Temple and Schur bounds for V₅ as a four-armed star

Site 1 is V⁴⁺ (s = 1/2); sites 2, 3, 4, 5 are V³⁺ (s = 1). H = Σ J Sᵢ·Sⱼ over 4 bonds (model values, cm⁻¹):
J = 45 on 1–5
J = 40 on 1–3
J = 36 on 1–2
J = 30 on 1–4
Bound E(S), the lowest energy of total spin S, and find the ground state's spin.

Bounds are rounded outwards (lower ones down, upper ones up), and the squared elements w and the terms of Schur's sum are rounded up. Errors and differences come from the printed numbers.

With S(…) summing spins, H is H₀ = 36 S₁·S(2,3,4,5) plus V = 4 S₁·S₃ − 6 S₁·S₄ + 9 S₁·S₅. If S(2,5), S(2,4,5) and S(2,3,4,5) have spins a, b and c, H₀ has Kambe's levels ε = −18 c(c+1) + 18 S(S+1) − 13.5. Piece by piece,
  4 S₁·S(3,5) ≥ −4×(1/2)×(2 + 1) = −6
  −6 S₁·S₄ ≥ −6×(1/2)×1 = −3
  5 S₁·S₅ ≥ −5×(1/2)×(1 + 1) = −5
Pairs in several pieces get their full J: 5 + 4 = 9 on 1–5. So V ≥ −6 − 3 − 5 = −14.

By Weyl, a sector's nth level is at least its nth ε − 14; ρ is this bound for n = 2. Its first Kambe state has ⟨H⟩ = η ≥ E, where each bond of V adds J × projection factors × the dot product of the groups it joins. V's squared elements w to other states follow from 6j symbols, and only nonzero ones are listed. Temple gives E ≥ η − Σw/(ρ − η) if η < ρ. The Schur complement gives E ≥ L if L < ρ and Σ w/(ε − 14 − L) ≤ η − L.

S = 7/2, 4 multiplets: (a, b, c) = (2, 3, 4) at ε = −90, (1, 2, 3) at 54, (2, 2, 3) at 54, (2, 3, 3) at 54.
  η = −90 + 4×(1/4)×(−5/2) − 6×(1/4)×(−5/2) + 9×(1/4)×(−5/2) = −94.375, and ρ = 40.
  To (1, 2, 3) at 54: w = 9²×9/32 < 22.79
  To (2, 2, 3) at 54: w = (−2×6 − 9)²×3/32 < 41.35
  To (2, 3, 3) at 54: w = (3×4 + 6 − 9)²×3/64 < 3.797
  Temple: E ≥ −94.375 − 67.937/134.375 ≥ −94.881.
  Schur: L = −94.879 works, as 22.79/134.879 + 41.35/134.879 + 3.797/134.879 ≤ 0.169 + 0.3066 + 0.0282 = 0.5038 ≤ 0.504.

S = 5/2, 9 multiplets: (a, b, c) = (1, 2, 3) at ε = −72, (2, 2, 3) at −72, (2, 3, 3) at −72, (0, 1, 2) at 36, …
  η = −72 + 4×(1/3)×(−2) − 6×(1/3)×(−2) + 9×(1/6)×(−2) = −221/3, between −73.6667 and −73.6666. The lowest ε is degenerate, so Weyl's E ≥ −86 stands.

Diagonalization certifies −94.8227 ≤ E(7/2) ≤ −94.8226. Errors from that upper end, relative to η − E ≈ −94.375 + 94.8226 = 0.4476, with Schur and Ritz keeping the lowest Kambe states exactly:
  Weyl: ≥ −104 (2050%)
  Temple: ≥ −94.881 (13%)
  1 state: ≥ −94.879 (13%), ≤ −94.375 (100%)
Second-order perturbation theory, −94.375 − 22.79/144 − 41.35/144 − 3.797/144 ≈ −94.847, is too low by 5.5% of η − E.

For other spins Weyl gives E(3/2) ≥ −68 from (0, 1, 2), E(1/2) ≥ −50 from (1, 0, 1), E(9/2) ≥ 58 from (2, 3, 4). So S = 7/2 is lowest, by between −86 + 94.8226 = 8.8226 and −73.6666 + 94.8227 = 21.1561 cm⁻¹.